Casimir inequalities for a spin-½ Heisenberg strip with four sites, one triangle and one pentagon per cell

Each cell n ∈ ℤ has spins aₙ, bₙ, cₙ and dₙ of length ½ (ħ = 1), and

H = Σₙ [aₙ·bₙ + dₙ·aₙ₊₁ + aₙ·cₙ + cₙ·aₙ₊₁ + 2 (bₙ·dₙ + cₙ·cₙ₊₁)].

Bound the ground-state energy per cell, e, in exact rationals by adding angular momenta.

Bounds and percentage ranges are rounded outwards (lower ends down, upper ends up), but a fraction's decimal after ≈ is rounded to the nearest. The gap and percentages come from the printed bounds.

Averaged over n, let x = ⟨aₙ·bₙ + dₙ·aₙ₊₁⟩/2, y = ⟨aₙ·cₙ + cₙ·aₙ₊₁⟩/2, z = ⟨bₙ·dₙ⟩ and u = ⟨cₙ·cₙ₊₁⟩, so that e = 2x + 2y + 2z + 2u. A block here is two groups of spins, with one coupling inside each and one between them. The pairs in a group of total length A add up to [A(A + 1) − Σs(s + 1)]/2, and groups of lengths A ≥ B have a scalar product in [−B(A + 1), AB]. A block's lowest level, averaged over its images under the lattice's symmetries, is a linear inequality on the means, and a linear program combines these.

Single bonds give x ≥ −3/4, y ≥ −3/4, z ≥ −3/4 and u ≥ −3/4, so e ≥ −3/2 − 3/2 − 3/2 − 3/2 = −6.

Blocks of three spins:
- b₁·(a₁ + d₁) ≥ −½×(1 + 1), so x + z ≥ −1 (the last optimum had −3/2).
- (c₁ + a₂ + c₂)² ≥ 3/4 (spin ½ or more) puts its three pairs' sum at or above (3/4 − 3×3/4)/2, so 2y + u ≥ −3/4 (was −9/4).
- c₂·(c₁ + c₃) ≥ −½×(1 + 1), so u ≥ −1/2 (was −3/4).
Then e = 2(x + z) + (2y + u) + u ≥ −2 − 3/4 − 1/2 = −13/4 = −3.25. An optimal point is x = −1/2, y = −1/8, z = −1/2, u = −1/2. Such blocks of four, five or six gain nothing in x, y, z and u alone.

Bring in the uncoupled p = ⟨aₙ·cₙ₊₁ + cₙ·aₙ₊₂⟩/2 and q = ⟨cₙ·cₙ₊₂⟩, which must cancel in the end:
- With c₁ + a₂ + c₃ of length ½ or 3/2, 3 c₂·(c₁ + a₂ + c₃) + c₁·a₂ + c₁·c₃ + a₂·c₃ is at least −9/4 − 3/4 = −3 or −15/4 + 3/4 = −3, so 4y + 6u + p + q ≥ −3.
- With c₁ + a₂ of length 0 or 1, −2 c₃·(c₁ + a₂) + c₁·a₂ is at least 0 − 3/4 = −3/4 or −1 + 1/4 = −3/4, so y − 2p − 2q ≥ −3/4.
Then e = 2(x + z) + (2/5)(2y + u) + (4/15)(4y + 6u + p + q) + (2/15)(y − 2p − 2q) ≥ −2 − 3/10 − 4/5 − 1/10 = −16/5 = −3.2. An optimal point is x = −1/2, y = −3/20, z = −1/2, u = −9/20, p = 1/20, q = 1/4.

All two-group blocks of up to six among nine consecutive spins (ordered a₁, b₁, c₁, d₁, a₂, …), with 20 unknowns, give e ≥ −455/144 ≈ −3.1597 from 15 inequalities, a separate certificate that is not printed. The uncoupled p and q were picked with hindsight, by trying subsets of the means in this program's certificate.

From above, take products of blocks in which two groups at full length are coupled to their least total spin. The projection theorem gives the moments, and a bond between blocks has their product. Periods of 1 and 2 cells were searched.
- Single spins, repeated every two cells: point a₁, d₁, b₂, c₂ up and b₁, c₁, a₂, d₂ down. Then x = −1/4, y = (−2×1/4 + 2×1/4)/4 = 0, z = −1/4 and u = −1/4, so e ≤ −3/2 = −1.5.
- Pairs, repeated every cell: couple a₁ with c₁ to a singlet, so that ⟨a₁·c₁⟩ = −3/4; likewise b₁ with d₁. Then x = 0, y = (−3/4 + 0)/2 = −3/8, z = −3/4 and u = 0, so e ≤ −9/4 = −2.25.
- Up to five spins, repeated every two cells: couple a₁ + d₁ (spin 1) with b₁ + a₂ (spin 1) to a singlet, so that, for example, ⟨a₁·b₁⟩ = −1/2; couple c₁ with c₂ to a singlet, so that ⟨c₁·c₂⟩ = −3/4; likewise b₂ with d₂. Then x = (−2×1/2 + 2×0)/4 = −1/4, y = 0, z = (−1/2 − 3/4)/2 = −5/8 and u = (−3/4 + 0)/2 = −3/8, so e ≤ −5/2 = −2.5.

Numerically, weighted clusters of 13 spins certify e ≥ −2.911 (0.6 s for the best cluster tried), and a matrix-product state of bond dimension 32 certifies e ≤ −2.791 (2 s). The gap between the rational bounds −455/144 (from all two-group blocks) and −5/2 is 0.660, about 24% of |e| ≈ 2.791. By the numerical bounds, the rational lower bound's own error is 37 to 56% of that gap.

The matrix-product state has x = −0.3139, y = −0.0743, z = −0.6043, u = −0.4034, p = 0.0664 and q = 0.1453 (uncertified). Its excess over −16/5, which includes its own error, is the sum of each inequality's slack times its multiplier:

inequality | slack | multiplier | product
x + z ≥ −1 | 0.0818 | 2 | 0.1636
2y + u ≥ −3/4 | 0.1980 | 2/5 | 0.0792
4y + 6u + p + q ≥ −3 | 0.4941 | 4/15 | 0.1318
y − 2p − 2q ≥ −3/4 | 0.2523 | 2/15 | 0.0336

These products, from the rounded means, add up to 0.4082.

With coupling J on the z and u bonds, e = 2x + 2y + Jz + Ju. Keep to coupled pairs. Other blocks then matter too:
- a₂·(c₁ + d₁ + b₂ + c₂) ≥ −½×(2 + 1), so x + y ≥ −3/4.
- a₂·(c₁ + d₁ + b₂) ≥ −½×(3/2 + 1), so 2x + y ≥ −5/4.
- a₂·(d₁ + b₂) ≥ −½×(1 + 1), so x ≥ −1/2.

J | optimal x, y, z, u | e ≥
0 to 1 | −1/2, −1/4, −1/2, −1/4 | −3/2 − (3/4)J
1 to 2 | −1/2, −1/8, −1/2, −1/2 | −5/4 − J
2 to 4 | −1/4, −1/8, −3/4, −1/2 | −3/4 − (5/4)J